Random springs in a harmonic face-centred cubic lattice: the zero-point energy

Atoms of mass 1 on an infinite face-centred cubic lattice move in three dimensions. A spring along the unit vector d costs ½K(d·(x_i − x_j))², with K = 2 to first neighbours (6 springs per atom) and K = 1 to second neighbours (3 springs per atom). Independently, with probability 1/2, each spring has its stiffness multiplied by 1/9.
Bound the quantum ground-state energy per atom, e, with ħ = 1.

Bounds and ranges, including those in percent, are rounded outwards (lower ends down, upper ends up). Gaps and other percentages come from the printed bounds.

Let ξ = 1 or 1/9 be the factor on a spring's stiffness, so that ξ_k = ⟨ξᵏ⟩ = 5/9, 41/81, 365/729, 3281/6561. With D the force-constant matrix in mass-weighted coordinates, e = ½ tr √D per atom. This is 4.6204 to 4.6211 if every ξ = 1, and 1.5401 to 1.5404 if every ξ = 1/9. It is jointly concave in the ξ's and, as a trace norm, jointly convex in their square roots. By Jensen's inequality, the uniform crystal with ξ = 5/9 gives e ≤ 3.445, and that with ξ = 4/9 = ⟨√ξ⟩² gives e ≥ 3.080. The latter is also the energy of two pure domains, up to rounding.

At most μ₀ = 3 modes per atom can have ω > 0. The moments μ_k = tr Dᵏ per atom are sums over closed walks on the springs. Staying on one has the weight K(1/m_i + 1/m_j), and stepping to another at the same atom ±K/m times the cosine of their angle. Using one spring j times brings a factor ξ_j:
μ₁ = 30ξ₁ = 50/3
μ₂ = 108ξ₂ + 246ξ₁² = 3526/27
μ₃ = 408ξ₃ + 2628ξ₁ξ₂ + 1632ξ₁³ = 297220/243
μ₄ = 1584ξ₄ + 13152ξ₁ξ₃ + 6582ξ₂² + 36492ξ₁²ξ₂ + 8736ξ₁⁴ = 27709382/2187

Now 2e sums ω over the modes, and μ_k sums ω²ᵏ. By Hölder's inequality, e ≤ ½√(μ₀μ₁) ≤ 3.536 and e ≥ ½√(μ₁³/μ₂) ≥ 2.977. Polynomials that are nonnegative for ω ≥ 0 and have no odd power beyond ω, summed over the modes, do better:
(ω − 2)²(ω − 3)²(ω² + 10ω + 31) = ω⁶ − 32ω⁴ + 583ω² − 1500ω + 1116 ≥ 0, so 3000e ≤ 1116μ₀ + 583μ₁ − 32μ₂ + μ₃, or e ≤ 3.370.
ω(ω − 2)²(ω − 3)²(31ω³ + 310ω² + 1111ω + 1500) = 31ω⁸ − 842ω⁶ + 8623ω⁴ − 50004ω² + 54000ω ≥ 0, so 108000e ≥ 50004μ₁ − 8623μ₂ + 842μ₃ − 31μ₄, or e ≥ 3.188.

Such polynomials with n double roots need the moments up to μ_2n, and the best roots are Gauss nodes. The moments are exact, from an expansion in the fluctuations of ξ with the listed number of terms.
n | μ_2n/μ_(2n−1) | terms | e ≥ | e ≤ | gap/upper bound | seconds from n − 1 to n
2 | 10.4 | 5052 | 3.239 | 3.363 | 3.7% | 0.02
3 | 11.5 | 145260 | 3.301 | 3.342 | 1.2% | 0.6
In all, 3.301 ≤ e ≤ 3.342.

The random mixture lies 7.1% to 8.5% above two pure domains. At other probabilities, with n = 3:
probability | μ₁ | μ₂ | e ≥ | e ≤ | excess over domains
0.1 | 82/3 | 301.54 | 4.3754 | 4.3954 | 1.4% to 2.0%
0.25 | 70/3 | 6214/27 | 4.0037 | 4.0289 | 3.9% to 4.7%
0.75 | 10 | 166/3 | 2.471 | 2.526 | 6.9% to 9.4%
0.9 | 6 | 21.84 | 1.914 | 1.959 | 3.5% to 6.0%